A renormalized lower bound for the spin-1 XX chain with single-ion anisotropy

Each site n ∈ ℤ has a spin Sₙ of length 1 (ħ = 1), and

H = Σₙ [SˣₙSˣₙ₊₁ + SʸₙSʸₙ₊₁ − (Sᶻₙ)²].

Bound the ground-state energy per site, e, by consistent marginals that a matrix-product tensor compresses.

Bounds are rounded outwards (lower ones down, upper ones up). Gaps come from the printed numbers.

Turning every second spin by π about y makes the summand −SˣₙSˣₙ₊₁ + SʸₙSʸₙ₊₁ − (Sᶻₙ)², and all below is in that frame. Take the matrix-product state with A(+) = [[−7, 5], [5, 0]], A(0) = [[9, 0], [0, −5]] and A(−) = [[−7, −5], [−5, 0]]. On the entries 11, 12, 22 of a symmetric M, its transfer map M → ΣAMAᵀ is [[179, 0, 50], [0, 5, 0], [50, 0, 25]], with leading eigenvalue 102 + √8429 ≈ 193.81. Contracting with the fixed point [[0.771, 0], [0, 0.229]] (shown rounded) on both sides gives ⟨SˣₙSˣₙ₊₁⟩ = 0.77714, ⟨SʸₙSʸₙ₊₁⟩ = −0.26886 and ⟨(Sᶻₙ)²⟩ = 0.60537, so e ≤ −1.6513. Bond dimension χ = 48 gives e ≤ −1.6649. The best product state found has −1.5625, which puts the correlation energy at about 0.1024. Gaps to −1.6649, in brackets below, are fractions of that.

Minimizing the energy over density matrices of a window whose left and right marginals agree gives e ≥ −2.00001 on 2 sites (327%), −1.723 on 3 (57%), −1.721 on 4 (55%) and −1.690 on 5 (25%), the last in 1 s.

Beyond four sites, keep only ω = (1⊗W⊗1)ρ(1⊗W⊗1)ᵀ, of side 9χ², where W sends the inner spins to the product of their matrices: ++ → [[74, −35], [−35, 25]], +0 → [[−63, −25], [45, 0]], +− → [[24, 35], [−35, −25]], 0+ → [[−63, 45], [−25, 0]], 00 → [[81, 0], [0, 25]], 0− → [[−63, −45], [25, 0]], −+ → [[24, −35], [35, −25]], −0 → [[−63, 25], [−45, 0]], −− → [[74, 35], [35, 25]], and so on. If R and L multiply in one more spin's matrix on the right and on the left, the next length's ω′ ⪰ 0 has tr_right ω′ = (1⊗R)ω(1⊗R)ᵀ and tr_left ω′ = (L⊗1)ω(L⊗1)ᵀ. The state is also averaged over the rotation by π about z and the rotation by π about x, which the four-site ρ must respect. The true state meets all these conditions whatever the tensor, so each entry below is a lower bound on e. A column ends when it stalls, closes the gap or grows costly.

sites | side of ρ | the tensor above | a χ = 3 tensor with energy −1.6586
6 | 729 | −1.688 (23%), 0.1 s | −1.687 (22%), 1 s
8 | 6561 | −1.682 (17%), 0.2 s | −1.678 (13%), 3 s
12 | 3¹² | −1.680 (15%), 0.4 s | −1.6726 (7.5%), 6 s
16 | 3¹⁶ | −1.680 (15%), 0.5 s | −1.6714 (6.3%), 11 s
24 | 3²⁴ | −1.680 (15%), 0.9 s | −1.6708 (5.8%), 22 s

Compression leaves a gap of 0.0059 at best in this table, 4.3 times smaller than the 0.0251 of five full sites. A random χ = 2 tensor gives −1.699 (33%) on 12 sites. Altogether −1.6708 ≤ e ≤ −1.6649. The lower bound comes from the table's entry for 24 sites and χ = 3, and the upper from the state with χ = 48, by separate certificates that are not printed.

uncertified mean, in the turned frame | optimum on 24 sites, χ = 3 | a trial state of large χ
SˣₙSˣₙ₊₁ | 0.5425 | 0.5782
SʸₙSʸₙ₊₁ | −0.5099 | −0.4725
(Sᶻₙ)² | 0.6184 | 0.6142